Sums of squares for a spin-½ chain of period two with XYY, ZXX, XX and XZ terms

Each cell n ∈ ℤ has two spins ½, with Pauli matrices (Xₙ, Yₙ, Zₙ) and (X′ₙ, Y′ₙ, Z′ₙ), and

H = Σₙ [X′ₙYₙ₊₁Y′ₙ₊₁ + 2 XₙY′ₙYₙ₊₁ − 0.75 ZₙX′ₙXₙ₊₁ − X′ₙXₙ₊₁ + 0.75 XₙZ′ₙ].

Bound the ground-state energy per cell, e, by writing H as a constant plus squares.

Bounds are rounded outwards (lower ones down, upper ones up). Gaps come from the printed numbers, unless stated otherwise.

Term by term, e ≥ −5.5. Anticommuting terms do better, with a term shared among its translates where that helps: (X′₁Y₂Y′₂ − X′₁X₂ + 0.75X₁Z′₁)² = 2.5625 and (X₁Y′₁Y₂ + X₂Y′₂Y₃ − 0.75Z₂X′₂X₃)² = 2.5625, so e ≥ −√2.5625 − √2.5625 ≥ −3.202.

A square A†A has a nonnegative mean, and a Pauli string's lies in [−1, 1]. Write ≃ for equality once summed over translates.
A = 4 + 2Z₂ − X′₂X₃ + 2X₁Y′₁Y₂ + 2X₂Y′₂Y₃ − 3Z₂X′₂X₃ has A†A = 38 + 22Z₂ − 20X′₂X₃ + 16X₁Y′₁Y₂ + 16X₂Y′₂Y₃ + 4X₂Z′₂Z₃ − 28Z₂X′₂X₃ − 4X₁Y′₁Y₂X′₂X₃ ≃ 38 + 22Z₁ − 20X′₁X₂ + 32X₁Y′₁Y₂ + 4X₁Z′₁Z₂ − 28Z₁X′₁X₂ − 4X₁Y′₁Y₂X′₂X₃.
B = 10 − 3Z₂ + 5X₁Z′₁ − 4X′₁X₂ + 4X₁Y′₁Y₂ + 5X′₁Y₂Y′₂ has B†B = 191 − 60Z₂ + 100X₁Z′₁ − 80X′₁X₂ + 80X₁Y′₁Y₂ + 2X₁Z′₁Z₂ + 100X′₁Y₂Y′₂ ≃ 191 − 60Z₁ + 100X₁Z′₁ − 80X′₁X₂ + 80X₁Y′₁Y₂ + 2X₁Z′₁Z₂ + 100X′₁Y₂Y′₂.
C = 7 − 2Z₂ + 2X′₂X₃ + 5X₁Y′₁Y₂ + 4X′₁Y₂Y′₂ + 5X₂Y′₂Y₃ has C†C = 123 − 28Z₂ + 28X′₂X₃ + 70X₁Y′₁Y₂ + 56X′₁Y₂Y′₂ + 70X₂Y′₂Y₃ − 20X₂Z′₂Z₃ − 8Z₂X′₂X₃ + 20X₁Y′₁Y₂X′₂X₃ ≃ 123 − 28Z₁ + 28X′₁X₂ + 140X₁Y′₁Y₂ − 20X₁Z′₁Z₂ − 8Z₁X′₁X₂ + 56X′₁Y₂Y′₂ + 20X₁Y′₁Y₂X′₂X₃.
The summand of H is then ≃ 0.0256 A†A + 0.0075 B†B + 0.0041 C†C − 2.9096 + 0.0016 Z₁ − 0.0028 X′₁X₂ + 0.0068 X₁Y′₁Y₂ − 0.0354 X₁Z′₁Z₂ − 0.0004 Z₁X′₁X₂ + 0.0204 X′₁Y₂Y′₂ + 0.0204 X₁Y′₁Y₂X′₂X₃, so e ≥ −2.9974, after subtracting the sizes of the leftover strings.

Matrix-product states of bond dimension χ give e ≤ −2.475 (χ = 2), −2.550 (χ = 4), −2.558 (χ = 8) and −2.559 (χ = 16 to 32). From its unrounded means, the best has ⟨A†A⟩ = 4.77, ⟨B†B⟩ = 22 and ⟨C†C⟩ = 24.8. With their weights these contribute 0.122 + 0.165 + 0.102 = 0.389 to its excess of about 0.438 over −2.9974, and the leftover strings the rest. The best product state found has −1.706, which puts the correlation energy at about 0.853. Gaps to −2.559 below are fractions of that.

A semidefinite program finds the best squares built from all strings, of limited length, in a window of sites (ordered 1, 1′, 2, …), with leftover terms of H bounded by their size:

most factors | most sites spanned | window | strings | e ≥ | gap | time
1 | 1 | 4 | 13 | −5.5 | 345% | 0.02 s
1 | 1 | 12 | 37 | −5.5 | 345% | 0.02 s
2 | 2 | 4 | 40 | −3.413 | 100% | 0.03 s
2 | 2 | 10 | 112 | −3.304 | 87% | 0.2 s
2 | 3 | 6 | 100 | −3.009 | 53% | 0.2 s
3 | 3 | 4 | 112 | −3.202 | 75% | 0.07 s
3 | 3 | 6 | 208 | −2.712 | 18% | 0.8 s
2 | 3 | 10 | 184 | −3.007 | 53% | 1 s
3 | 3 | 8 | 304 | −2.663 | 12% | 10 s
3 | 4 | 6 | 397 | −2.690 | 15% | 3 s

So −2.663 ≤ e ≤ −2.559. The lower bound comes from the row (3, 3, 8), by a separate certificate that is not printed. The row (2, 3, 6) falls from −3.009 to −3.087 when the squares may not use X′ₙYₙ₊₁ anywhere, −3.087 without XₙZ′ₙ, −3.087 without Y′ₙ, −3.085 without XₙYₙ₊₁, −3.045 without the identity and −3.041 without X′ₙXₙ₊₁. Dropping ZₙX′ₙ or ZₙXₙ₊₁ alone widens its unrounded gap by under 1%. Other strings, which it uses no more than these, were not tested.

uncertified mean | best row's optimum | trial state
X′ₙYₙ₊₁Y′ₙ₊₁ | −0.370 | −0.325
XₙY′ₙYₙ₊₁ | −0.595 | −0.552
ZₙX′ₙXₙ₊₁ | 0.276 | 0.245
X′ₙXₙ₊₁ | 0.703 | 0.743
XₙZ′ₙ | −0.257 | −0.270
Zₙ | 0.081 | 0.113
XₙZ′ₙZₙ₊₁ | 0.476 | 0.433
XₙY′ₙYₙ₊₁X′ₙ₊₁Xₙ₊₂ | −0.484 | −0.489